Where are the electrons of Ra³⁺?

The radium ion Ra³⁺ has 85 electrons and a fixed nucleus, with H = Σᵢ(−½∇ᵢ² − 88/rᵢ) + W (continuum, nonrelativistic, atomic units), where W sums 1/rᵢⱼ over 3570 pairs. Let n count the electrons within R of the nucleus. Bound ⟨n⟩ in an exact ground state, of energy E, for R = 0.023, 0.078, 0.21, 0.61 and 2.7 bohr.

Bounds are rounded outwards (lower ones down, upper ones up). The gap and percentages come from the printed numbers.

The Hartree–Fock determinant [Xe] 4f¹⁴ 5d¹⁰ 6s² 6p⁵ ²P° gives E ≤ −23092. So for any number t, a lower bound L on H + tn gives, in the ground state, t⟨n⟩ ≥ L − E ≥ L + 23092. Smearing the 85 electrons to Gaussians of width s lowers their repulsion, and their difference from a screening charge (charges q shaped like exp(−r²/a²)) has a positive Coulomb energy. Dropping that square gives Onsager's inequality W ≥ Σᵢu(rᵢ) − D, with u(r) = maxₛ[Σq erf(r/√(a² + s²))/r − 1/(√(2π)s)] and D = ΣΣqq′/√(π(a² + a′²)). That leaves independent electrons, whose lowest levels we add up. At t = 0, (q, a) = (3.9, 0.025), (15.6, 0.091), (37.6, 0.29), (26.4, 0.9) gives D ≤ 8864.22 (the unrounded sum of self-energies near 243, 1067, 1945, 309 and cross terms near 727, 568, 129, 2178, 514, 1185). At a few radii, with one term for each Gaussian and the smeared electron's self-energy last, adding the terms as rounded:

r | best s | u(r) | screened charge 88 − ru
0.01 | 0.013 | 150 + 191 + 146 + 33 − 31 = 489 | 83.1
0.03 | 0.017 | 109 + 184 + 146 + 33 − 23 = 449 | 74.5
0.1 | 0.036 | 39.0 + 132.8 + 139.7 + 32.9 − 11.1 = 333.3 | 54.7
0.3 | 0.086 | 13.0 + 52.0 + 105.2 + 31.8 − 4.6 = 197.4 | 28.8
1 | 0.31 | 3.90 + 15.60 + 37.57 + 22.77 − 1.29 = 78.55 | 9.5
3 | 1.2 | 1.30 + 5.20 + 12.53 + 8.76 − 0.33 = 27.46 | 5.6

Lower bounds on the filled levels of −½∇² − 88/r + u are 1s² −3397.37, 2s² −589.40, 2p⁶ −571.13, 3s² −148.83, 3p⁶ −139.59, 3d¹⁰ −121.85, 4s² −37.94, 4p⁶ −33.66, 4d¹⁰ −25.59, 4f¹⁴ −14.47, 5s² −9.29, 5p⁶ −7.65, 5d¹⁰ −4.78, 6s² −2.61, 6p⁵ −2.15, so E ≥ −14618.59 − 8864.22 ≥ −23483. That gap, 391 or 1.7% of the upper bound's size, gets divided by t, so t can't be small, while a large t distorts the atom.

The term tn is a barrier of radius R for t > 0, which bounds the count from below, and a well for t < 0, which bounds it from above. The screening is refitted each time. The table has the best t tried from a round series, and, if that gives information, a smaller and a larger one.

R | t | L | count
0.023 | 700 | −22126 | ≥ 1.3
0.023 | 1500 | −20725 | ≥ 1.5
0.023 | 3000 | −18598 | ≥ 1.4
0.023 | −700 | −24975 | ≤ 2.7
0.023 | −1500 | −26872 | ≤ 2.6
0.023 | −3000 | −31221 | ≤ 2.8
0.078 | 150 | −22043 | ≥ 6.9
0.078 | 300 | −20737 | ≥ 7.8
0.078 | 700 | −18091 | ≥ 7.1
0.078 | −150 | −25070 | ≤ 13.2
0.078 | −300 | −26831 | ≤ 12.5
0.078 | −700 | −32519 | ≤ 13.5
0.21 | 50 | −22115 | ≥ 19.5
0.21 | 100 | −20854 | ≥ 22.3
0.21 | 200 | −18840 | ≥ 21.2
0.21 | −50 | −24978 | ≤ 37.8
0.21 | −100 | −26648 | ≤ 35.6
0.21 | −200 | −30537 | ≤ 37.3
0.61 | 20 | −22317 | ≥ 38.7
0.61 | 50 | −20860 | ≥ 44.6
0.61 | 100 | −19164 | ≥ 39.2
0.61 | −20 | −24742 | ≤ 82.5
0.61 | −50 | −26904 | ≤ 76.3
0.61 | −100 | −30972 | ≤ 78.8
2.7 | 20 | −22034 | ≥ 52.9
2.7 | 50 | −20304 | ≥ 55.7
2.7 | 100 | −18142 | ≥ 49.5
2.7 | −700 | −82981 | ≤ 85.6 (no information)

For the barrier of height 300 and radius 0.078, (q, a) = (3.3, 0.024), (14.9, 0.1), (38, 0.29), (27.6, 0.92) gives D ≤ 8331.93 and, per electron, the lower bounds 1s² −3136.97, 2s² −448.76, 2p⁶ −391.36, 3s² −125.90, 3p⁶ −115.47, 3d¹⁰ −111.64, 4s² −33.14, 4p⁶ −29.14, 4d¹⁰ −23.27, 4f¹⁴ −16.93, 5s² −8.15, 5p⁶ −6.65, 5d¹⁰ −4.30, 6s² −2.28, 6p⁵ −1.88, so H + tn ≥ −12404.64 − 8331.93 ≥ −20737. Hence ⟨n⟩ ≥ (−20737 + 23092)/300 ≥ 7.8.

For the well of depth 300 and radius 0.078, (q, a) = (3.3, 0.022), (16.6, 0.075), (35.4, 0.27), (28, 0.81) gives D ≤ 9628.07 and, per electron, the lower bounds 1s² −3649.70, 2p⁶ −784.17, 2s² −768.15, 3s² −161.44, 3d¹⁰ −154.05, 3p⁶ −150.67, 4s² −39.50, 4p⁶ −34.99, 4d¹⁰ −31.45, 4f¹⁴ −11.19, 5s² −9.18, 5p⁶ −7.50, 5d¹⁰ −5.43, 6s² −2.63, 6p⁵ −2.18, so H + tn ≥ −17202.04 − 9628.07 ≥ −26831. Hence ⟨n⟩ ≤ (−26831 + 23092)/(−300) ≤ 12.5. Keeping the screening of t = 0 would give only 12.7.

Taking the best rows, and that the count lies between 0 and 85:

R | subshells with ⟨r⟩ < R | determinant's count | certified count | enclosed charge 88 − ⟨n⟩
0.023 | 1s | 2.0 | 1.5 to 2.6 | 85.4 to 86.5
0.078 | 1s 2s 2p | 10.0 | 7.8 to 12.5 | 75.5 to 80.2
0.21 | 1s 2s 2p 3s 3p 3d | 28.1 | 22.3 to 35.6 | 52.4 to 65.7
0.61 | 1s 2s 2p 3s 3p 3d 4s 4p 4d 4f | 60.1 | 44.6 to 76.3 | 11.7 to 43.4
2.7 | 1s 2s 2p 3s 3p 3d 4s 4p 4d 4f 5s 5p 5d 6s 6p | 84.0 | 55.7 to 85.0 | 3.0 to 32.3

The intervals span 55%, 47%, 47%, 53% and 35% of the determinant's counts. On average at most 29.3 electrons lie beyond 2.7 bohr.